Free energy of the Potts lattice gas on the body-centred cubic lattice

The infinite body-centred cubic lattice has a site at each integer (x,y,z). Bonds join sites that differ by (1,0,0), (0,1,0), (0,0,1) or (1,1,1). Each site is empty (0, with n = 0) or holds a particle a, b or c (n = 1). sᵢⱼ is 1 for two particles of the same species and otherwise 0. The Boltzmann weight has a factor (3/2)^sᵢⱼ for each bond and 10^nᵢ for each site. Z sums these weights on a box of N sites with free boundaries. Bound p = lim (ln Z)/N, which is −βf per site.

Bounds are rounded outwards (lower ones down, upper ones up), and the gaps between them come from the printed numbers.

Give the states 0, a, b, c independent probabilities (1/158, 5/79, 137/158, 5/79) on every site. By Gibbs–Bogoliubov, p is at least any state's entropy plus its mean log weight, here 0.5051 + 3.0394 ln(3/2) + (157/158) ln 10, so p ≥ 4.0254.

Order the sites by z, then y, then x, and write the weight as a product of one factor W per site, which depends on that site and on a few earlier ones, its shield. Summing over the last site turns its W into a number R(shield), and so on backwards, so each site multiplies Z by between min R and max R. Moving a positive factor from some sites in one W to their translates in another leaves p unchanged, and can make R more even. Site 0 is the origin, and its shield is the first k of 1, 2, … = (−1,0,0), (0,−1,0), (0,0,−1), (−1,−1,−1), (1,−1,0), (0,1,−1), (1,0,−1), (−1,−1,0). Shield states are listed up to permuting the species.

With nothing moved, only the sites that interact with site 0 matter.
W = (3/2)^(s₀₁ + s₀₂ + s₀₃ + s₀₄) · 10^n₀. The 51 sums run from R(0000) = 1 + 3×10 = 31 to R(aaaa) = 1 + 405/8 + 2×10 = 573/8.
Hence 31 ≤ e^p ≤ 573/8, and 3.433 ≤ p ≤ 4.272.

At k = 4, move factors from 1 to 0; 2 to 0; 3 to 0 and 4 to 0.
W = (3/2)^(s₀₁ + s₀₂ + s₀₃ + s₀₄) · 10^n₀ · (6/5)^(4n₀ − n₁ − n₂ − n₃ − n₄). The 51 sums run from R(aabc) = 0.48 + 22.50 + 2×15.00 = 52.98 to R(aaaa) = 0.48 + 50.63 + 2×10.00 = 71.11.
Hence, rounding outwards, 52.98 ≤ e^p ≤ 71.11, and 3.969 ≤ p ≤ 4.265.

Next, arbitrary moved factors are optimized for each side separately, the lower one by a local search, which tries breaking the symmetry only up to k = 7. The upper bound is then the Markov entropy decomposition, which replaces the entropy per site by that of a site given its shield. Gaps are relative to Δ = p − 3.4173, the gain over uniformly random states, which is 0.671 at the midpoint of the best bounds.
k | shield states | p ≥ | p ≤ | gap/Δ | time
4 | 51 | 4.032 | 4.264 | 35% | 0.3 s
5 | 187 | 4.032 | 4.208 | 26% | 0.5 s
6 | 715 | 4.032 | 4.187 | 23% | 2 s
7 | 2,795 | 4.032 | 4.155 | 18% | 8 s
8 | 11,051 | 4.032 | 4.144 | 17% | 12 s

The local search found no better lower bound with the larger shields, to the digits shown. The Bethe approximation, 4.0432, is not excluded by the bounds. At k = 5, the upper bound is 4.272 with nothing moved, 4.264 with one-site factors and 4.208 with pairs, as with all factors.

The local distribution that attains the k = 8 upper bound has, uncertified, ⟨sᵢⱼ⟩ = 0.642 and ⟨nᵢ⟩ = 0.993, against 0.760 and 0.994 in the product state.